Density-matrix conditions for a seven-site cluster with 10 bonds in the extended Hubbard model

The seven sites have one orbital each, and the 10 bonds are 1–2–3–4–5–6, 1–4, 1–5, 2–5, 3–5 and 5–7. The Hamiltonian is H = −t Σ hᵢⱼ + U Σ nᵢ↑nᵢ↓ + V Σ (nᵢ − 1)(nⱼ − 1), where hᵢⱼ = Σσ (c†ᵢσ cⱼσ + h.c.) hops along a bond. Here t = 1, U = 2 and V = 1 on the bonds, so energies are in units of t.

We bound E₀, the lowest energy of this finite lattice model with seven electrons and any spin, by minimizing ⟨H⟩ under conditions that every two-electron density matrix obeys. The dual solutions are verified in interval arithmetic.

Bounds are rounded outwards (lower ones down, upper ones up). Gaps, gains and their percentages come from the printed numbers.

The one-electron levels are −3.414, −0.586, 0 (three times) and 2 (twice), so seven free electrons leave an open shell, with three in the three orbitals at 0. The best determinant found gives E₀ ≤ −6.2372 and a Lanczos vector of spin 1/2 over 1225 determinants gives E₀ ≤ −6.4163, a correlation energy of 0.1791.

Averaged over spin rotations and the 16 permutations of the sites that preserve H, the one- and two-electron density matrices have 114 distinct entries, which fix ⟨H⟩ and are tied by ⟨Σnᵢ⟩ = 7 and ⟨c†c(Σnᵢ − 7)⟩ = 0. Condition D asks for ⟨A†A⟩ ≥ 0 for every combination A of products cc, which gives blocks of 28 singlet and 21 triplet pairs. Alone, it lets all 21 electron pairs take the ground state of two electrons with the one-body terms divided by 6, after the products of charges are expanded. That energy is at least −1.5593 for a singlet and −1.2401 for a triplet, so E₀ ≥ 10 + 21×(−1.5593) = −22.7453. This puts 6.20 electrons in one orbital.

Q does the same for c†c†, and G for c†c less a constant, with 49 charge and 49 spin operators. T1 and T2 ask for ⟨A†A + AA†⟩ ≥ 0 with A made of ccc or of c†cc, in which three-electron terms cancel; T2 has 343 spin-½ and 147 spin-3/2 operators. Symmetry splits the blocks further.

conditions | largest block | seconds | E₀ ≥ | gap/correlation energy
DQ | 10 | 0.04 | −8.169 | 979%
DG | 13 | 0.07 | −6.580 | 91%
DQG | 13 | 0.08 | −6.5001 | 47%
DQG + T1 | 22 | 0.2 | −6.4545 | 21%
DQG + T2 terms within a bond | 21 | 0.1 | −6.5001 | 47%
DQG + T2 terms on any two sites | 33 | 0.2 | −6.4988 | 46%
DQG + T1 + T2 | 69 | 0.8 | −6.4399 | 13%
DQG at Sᶻ = ½, without the spin average | 25 | 0.4 | −6.4815 | 36%

The optima found violate the missing conditions by these lowest eigenvalues, for A with a unit vector of coefficients over distinct products of spin orbitals.

optimum | Q (singlet, triplet) | G (charge, spin) | T1 (spin ½, 3/2) | T2 (spin ½, 3/2)
D | −2.3, −2.3 | −2.8, −16 | −2.4, −2.4 | −16, −16
DQ | imposed | −0.86, −0.051 | −0.50, −0.18 | −0.87, −0.35
DG | −0.11, −0.0080 | imposed | −0.12, −0.020 | −0.14, −0.014
DQG | imposed | imposed | −0.049, −0.015 | −0.036, −0.021
DQG + T1 | imposed | imposed | imposed | −0.0096, −0.0086

A most violated T2 operator at the DQG optimum has 0.02%, 41.83% and 58.15% of its weight on one, two and three sites. Of the 0.0602 that T1 and T2 gain together, T1 alone brings 76% and T2 within bonds 0%. Taking one block out of DQG lowers its unrounded bound by 1.556 for G's charge block, 0.160 for G's spin block, 0.066 for Q's singlets, 0.045 for D's singlets, 0.035 for D's triplets and 0.015 for Q's triplets. Some of the uncertified optimal moments compare with the symmetry-averaged trial state's as follows.

moment | DQ | DQG | all five | trial state
⟨n₁⟩ | 0.971 | 0.981 | 0.952 | 0.951
⟨n₅⟩ | 0.967 | 0.898 | 0.927 | 0.923
⟨n₆⟩ | 1.074 | 1.089 | 1.132 | 1.137
⟨n₁↑n₁↓⟩ | 0.086 | 0.193 | 0.188 | 0.278
⟨n₅↑n₅↓⟩ | 0.184 | 0.169 | 0.192 | 0.193
⟨n₆↑n₆↓⟩ | 0.123 | 0.161 | 0.199 | 0.207
⟨h₁₂⟩ | 0.592 | 0.833 | 0.854 | 0.862
⟨h₁₅⟩ | 0.459 | 0.516 | 0.474 | 0.464
⟨h₅₆⟩ | 1.177 | 1.121 | 1.183 | 1.200
⟨S₁·S₂⟩ | −0.101 | −0.119 | −0.144 | −0.069
⟨S₁·S₅⟩ | −0.023 | −0.027 | −0.017 | −0.018
⟨S₅·S₆⟩ | −0.318 | −0.206 | −0.202 | −0.200
natural occupation 3 | 1.000 | 1.077 | 1.006 | 1.000
natural occupation 4 | 1.000 | 1.077 | 1.006 | 0.997
natural occupation 5 | 1.000 | 0.918 | 0.999 | 0.997

As the electron number N varies, the first three rungs give these lower bounds.

N | best determinant | trial spin | E₀ ≤ | DQ | DG | DQG | last gap/correlation energy
3 | −5.9111 | 1/2 | −5.9502 | −6.004 | −5.9636 | −5.9590 | 23%
4 | −6.8840 | 0 | −7.0613 | −7.303 | −7.0710 | −7.0666 | 3.0%
5 | −7.188 | 1/2 | −7.355 | −8.066 | −7.432 | −7.426 | 43%
6 | −6.849 | 0 | −7.089 | −8.548 | −7.198 | −7.155 | 28%
7 | −6.2372 | 1/2 | −6.4163 | −8.169 | −6.580 | −6.5001 | 47%
8 | −5.054 | 0 | −5.200 | −6.340 | −5.470 | −5.313 | 77%
9 | −3.586 | 1/2 | −3.688 | −4.261 | −3.903 | −3.768 | 78%